34 particles with the Coulomb repulsion 1/r in a periodic 2D cell

34 identical classical particles lie in a periodic cell of area 34, which is a 1 : √2 rectangle. They and their images interact by v(r) = 1/r, in a uniform neutralizing background. Enclose e₀, the least value of the energy per particle e.

Bounds, including those on the frustration, are rounded outwards (lower ones down, upper ones up) after allowing for numerical error, which can move even a round value. Gaps come from the printed bounds.

The edges are 4.903, 6.934, and the wave exp(2πik·x) with indices (n₁ n₂) has k² = q/48.083, where q = 2n₁² + n₂². Take Ewald's split v = s + w with s = erfc(√π r)/r, and let a hat denote the Fourier transform. Then e = b + ½ Σ s(r) + ½ Σ m ŵ(k). The first sum is over a particle's partners and images, averaged over particles, and the second over k ≠ 0, with m = |Σ exp(2πik·x)|²/1156. The constant is b = [−ŝ(0) − w(0)]/2 = −2. Both sums are nonnegative, so e₀ ≥ −2.0001.

A Bravais lattice fits if its reciprocal basis has integer indices with determinant ±34. The best found are:
basis | q | first three r (partners) | ½ Σ s | ½ Σ m ŵ | e, at most
(1 7) (5 1) | 51, 51 | 1.03 (4), 1.189 (2), 1.682 (2) | 0.021534 | 0.021534 | −1.95693
(2 6) (4 −5) | 44, 57 | 0.957 (2), 1.089 (2), 1.232 (2) | 0.024731 | 0.024731 | −1.95053
(3 5) (5 −3) | 43, 59 | 0.946 (2), 1.108 (2), 1.224 (2) | 0.02553 | 0.02553 | −1.9489
(2 −6) (5 2) | 44, 54 | 0.957 (2), 1.06 (2), 1.306 (2) | 0.0256 | 0.0256 | −1.9488
None of 304 numerical descents beats the first.

Following Delsarte and Yudin, move a function g(x) = Σ g_k cos(2πk·x)/34 from the first sum to the second. Both stay nonnegative if g lies below s summed over images and g_k ≥ −ŵ(k), and the bound rises by [g₀ − g(0)]/2. Linear programs find g, and Taylor bounds on boxes prove the inequality. Gaps are relative to the 0.0431 between b and the upper bound. Unused waves have g_k = 0, so their ½ Σ m ŵ is dropped, which is listed for the best trial on the same scale. The relaxed (dual) optimum can give an unused wave an impossible m ≤ −0.002, and the first with k² < 5.5 is named.
q up to | waves | lower bound | gap | dropped | violated | seconds
16 | 32 | −1.9969 | 93% | 50% | m(2 3) = −0.56 | 0.1
32 | 66 | −1.9847 | 64% | 50% | m(2 5) = −0.39 | 0.2
51 | 116 | −1.9806 | 55% | 5.6% | m(5 4) = −0.11 | 0.4
107 | 238 | −1.96050 | 8.3% | under 0.1% | m(2 10) = −0.25 | 0.7
153 | 348 | −1.96001 | 7.1% | under 0.1% | m(9 0) = −0.0037 | 0.96
242 | 532 | −1.95999 | 7.1% | under 0.1% | m(3 15) = −0.068 | 2.2
So −1.95999 ≤ e₀ ≤ −1.95693.

Some waves of the best certificate, with m averaged over those related by symmetry (uncertified; 0 means zero within the solvers' tolerance):
indices | number | q | k | ŵ | ŵ + g_k | m, relaxed | m, trial
(0 1) | 2 | 1 | 0.144 | 4.98 | 5.03 | 0 | 0
(1 0) | 2 | 2 | 0.204 | 2.99 | 3.03 | 0 | 0
(1 1) | 4 | 3 | 0.250 | 2.13 | 2.17 | 0 | 0
(4 3) | 4 | 41 | 0.923 | 0.0223 | 0.00677 | 0 | 0
(3 5) | 4 | 43 | 0.946 | 0.0188 | 0.00487 | 0 | 0
(2 6) | 4 | 44 | 0.957 | 0.0172 | 0.00431 | 0 | 0
(4 4) | 4 | 48 | 0.999 | 0.0123 | 0.0011 | 0 | 0
(0 7) | 2 | 49 | 1.009 | 0.0113 | 0.00016 | 0 | 0
(5 0) | 2 | 50 | 1.020 | 0.0104 | 2.1×10⁻⁵ | 0 | 0
(1 7) | 4 | 51 | 1.030 | 0.00955 | 0 | 0.21 | 0.50
(5 1) | 4 | 51 | 1.030 | 0.00955 | 0 | 0.051 | 0.50
(3 6) | 4 | 54 | 1.060 | 0.00745 | 0 | 0.13 | 0
(5 2) | 4 | 54 | 1.060 | 0.00745 | 0 | 0.31 | 0
(2 7) | 4 | 57 | 1.089 | 0.00583 | 0 | 0.18 | 0
(4 5) | 4 | 57 | 1.089 | 0.00583 | 0 | 0.35 | 0
(5 3) | 4 | 59 | 1.108 | 0.00496 | 0 | 0.15 | 0
(0 8) | 2 | 64 | 1.154 | 0.00332 | 0 | 0.17 | 0
(1 8) | 4 | 66 | 1.172 | 0.00283 | 0 | 0.030 | 0
(5 4) | 4 | 66 | 1.172 | 0.00283 | 0.00049 | 0 | 0
(3 7) | 4 | 67 | 1.180 | 0.00262 | 0.00023 | 0 | 0
(4 6) | 4 | 68 | 1.189 | 0.00242 | 0.00043 | 0 | 0.50
Over all waves, and from unrounded values, the trial's ½ Σ (ŵ + g_k) m is 25% of the gap, with 14% from (4 6), and its pairs' s − g is the rest.

The infinite triangular crystal has e = −1.960516. This cell provably frustrates it, by between 0.00052 and 0.0036 per particle.